Infinite repulsion and resonating singlets on a graph of eight sites and twelve bonds

N electrons, at most one to a site, have the one-particle Hamiltonian T for each spin. Enclose the lowest eigenvalue E₀ for
  (a) T = (c₁†c₂ + c₁†c₃ − c₂†c₃ − 2c₂†c₄ + c₂†c₅ − 4c₂†c₆ + 2c₂†c₇ + 2c₂†c₈ + 2c₄†c₅ + 2c₆†c₇ + 2c₆†c₈ − c₇†c₈ + h.c.) − 10c₂†c₂ + c₃†c₃ − 5c₄†c₄ + c₅†c₅ − 6c₆†c₆; N = 6
  (b) T = (c₁†c₂ − 2c₁†c₃ + 2c₂†c₃ − c₂†c₄ − c₂†c₅ − c₂†c₆ − c₂†c₇ − c₂†c₈ − c₄†c₅ − c₆†c₇ − c₆†c₈ − c₇†c₈ + h.c.) − 4c₂†c₂ − 5c₃†c₃ + c₅†c₅ + c₆†c₆; N = 6
  (c) T = (−c₁†c₂ − c₁†c₃ − c₂†c₃ − c₂†c₄ − c₂†c₅ − c₂†c₆ − c₂†c₇ − c₂†c₈ − c₄†c₅ − c₆†c₇ − c₆†c₈ − c₇†c₈ + h.c.) − 3c₂†c₂; N = 6

Bounds are rounded outwards (lower ones down, upper ones up). Percentages come from the rounded numbers as printed.

(a) Let P remove double occupancy, so that the Hamiltonian is H = PTP, summed over spins. For b = Σ vᵢcᵢ, the positive operator bPb†, summed over spins, acts as 2Σ vᵢ²(1 − nᵢ) minus the cross terms of b†b (Brandt and Giesekus). With b = c₁ − c₂ − c₃, c₂ + 2c₄ − c₅, 2c₂ + 2c₆ − c₇ − c₈, the vᵢ² add to (1, 6, 1, 4, 1, 4, 1, 1), and
  H = Σ bPb† − 38 + 2n₁ + 2n₂ + 3n₃ + 3n₄ + 3n₅ + 2n₆ + 2n₇ + 2n₈.
Filling the six sites with the smallest coefficients gives E₀ ≥ −38 + 13 = −25.

Apply every b† of both spins to the vacuum, and then P. Each Pb† annihilates the result, since Pb†P = Pb† and b†² = 0. Up to a common factor, each b†↑b†↓ places one singlet (i,j) = (c†ᵢ↑c†ⱼ↓ + c†ⱼ↑c†ᵢ↓)/√2 with amplitude vᵢvⱼ. Two coverings of the same sites form loops together, and overlap by (−½)^(N/2 − loops). Each row collects the coverings with the same empty sites:
empty sites | state | squared norm
1, 6 | −2(2,3)(4,5)(7,8) | 4
1, 7 | 4(2,3)(4,5)(6,8) | 16
1, 8 | 4(2,3)(4,5)(6,7) | 16
2, 6 | 2(1,3)(4,5)(7,8) | 4
2, 7 | −4(1,3)(4,5)(6,8) | 16
2, 8 | −4(1,3)(4,5)(6,7) | 16
3, 6 | 2(1,2)(4,5)(7,8) | 4
3, 7 | −4(1,2)(4,5)(6,8) | 16
3, 8 | −4(1,2)(4,5)(6,7) | 16
4, 6 | (1,3)(2,5)(7,8) | 1
4, 7 | −2(1,3)(2,5)(6,8) | 4
4, 8 | −2(1,3)(2,5)(6,7) | 4
5, 6 | −2(1,3)(2,4)(7,8) | 4
5, 7 | 4(1,3)(2,4)(6,8) | 16
5, 8 | 4(1,3)(2,4)(6,7) | 16
6, 7 | −4(1,3)(2,8)(4,5) | 16
6, 8 | −4(1,3)(2,7)(4,5) | 16
7, 8 | 8(1,3)(2,6)(4,5) | 64
The squares vanish on this state. Its energy is the rest of H with every nᵢ = 1, less the empty sites' coefficients averaged by these norms: ⟨H⟩ = −19 − (168·4 + 81·5)/249 = −1936/83 ≤ −23.3253.

Hence −25 ≤ E₀ ≤ −23.3253, a gap of 72% of the trial energy's depth below the best single configuration (at −21). Numerically (uncertified) E₀ ≈ −23.4446, so the lower bound has 93% of the slack.

(b) With b = c₁ − c₂ + 2c₃, c₂ + c₄ + c₅, c₂ + c₆ + c₇ + c₈, the vᵢ² add to (1, 3, 4, 1, 1, 1, 1, 1), and
  H = Σ bPb† − 26 + 2n₁ + 2n₂ + 3n₃ + 2n₄ + 3n₅ + 3n₆ + 2n₇ + 2n₈.
Filling the six sites with the smallest coefficients gives E₀ ≥ −26 + 13 = −13.

The projected product has the parts
empty sites | state | squared norm
1, 6 | −2(2,3)(4,5)(7,8) | 4
1, 7 | −2(2,3)(4,5)(6,8) | 4
1, 8 | −2(2,3)(4,5)(6,7) | 4
2, 6 | 2(1,3)(4,5)(7,8) | 4
2, 7 | 2(1,3)(4,5)(6,8) | 4
2, 8 | 2(1,3)(4,5)(6,7) | 4
3, 6 | −(1,2)(4,5)(7,8) | 1
3, 7 | −(1,2)(4,5)(6,8) | 1
3, 8 | −(1,2)(4,5)(6,7) | 1
4, 6 | 2(1,3)(2,5)(7,8) | 4
4, 7 | 2(1,3)(2,5)(6,8) | 4
4, 8 | 2(1,3)(2,5)(6,7) | 4
5, 6 | 2(1,3)(2,4)(7,8) | 4
5, 7 | 2(1,3)(2,4)(6,8) | 4
5, 8 | 2(1,3)(2,4)(6,7) | 4
6, 7 | 2(1,3)(2,8)(4,5) | 4
6, 8 | 2(1,3)(2,7)(4,5) | 4
7, 8 | 2(1,3)(2,6)(4,5) | 4
So ⟨H⟩ = −7 − (30·5 + 28·4 + 5·6)/63 = −733/63 ≤ −11.6349.

Hence −13 ≤ E₀ ≤ −11.6349, a gap of 52% of the trial energy's depth below the best single configuration (at −9). Numerically E₀ ≈ −11.7805, so the lower bound has 89% of the slack.

(c) With b = c₁ + c₂ + c₃, c₂ + c₄ + c₅, c₂ + c₆ + c₇ + c₈, the vᵢ² add to (1, 3, 1, 1, 1, 1, 1, 1), and
  H = Σ bPb† − 20 + 2n₁ + 3n₂ + 2n₃ + 2n₄ + 2n₅ + 2n₆ + 2n₇ + 2n₈.
Filling the six sites with the smallest coefficients gives E₀ ≥ −20 + 12 = −8.

The projected product has the parts
empty sites | state | squared norm
1, 6 | (2,3)(4,5)(7,8) | 1
1, 7 | (2,3)(4,5)(6,8) | 1
1, 8 | (2,3)(4,5)(6,7) | 1
2, 6 | (1,3)(4,5)(7,8) | 1
2, 7 | (1,3)(4,5)(6,8) | 1
2, 8 | (1,3)(4,5)(6,7) | 1
3, 6 | (1,2)(4,5)(7,8) | 1
3, 7 | (1,2)(4,5)(6,8) | 1
3, 8 | (1,2)(4,5)(6,7) | 1
4, 6 | (1,3)(2,5)(7,8) | 1
4, 7 | (1,3)(2,5)(6,8) | 1
4, 8 | (1,3)(2,5)(6,7) | 1
5, 6 | (1,3)(2,4)(7,8) | 1
5, 7 | (1,3)(2,4)(6,8) | 1
5, 8 | (1,3)(2,4)(6,7) | 1
6, 7 | (1,3)(2,8)(4,5) | 1
6, 8 | (1,3)(2,7)(4,5) | 1
7, 8 | (1,3)(2,6)(4,5) | 1
So ⟨H⟩ = −3 − (15·4 + 3·5)/18 = −43/6 ≤ −7.1666.

Hence −8 ≤ E₀ ≤ −7.1666, a gap of 20% of the trial energy's depth below the best single configuration (at −3). Numerically E₀ ≈ −7.1895, so the lower bound has 97% of the slack.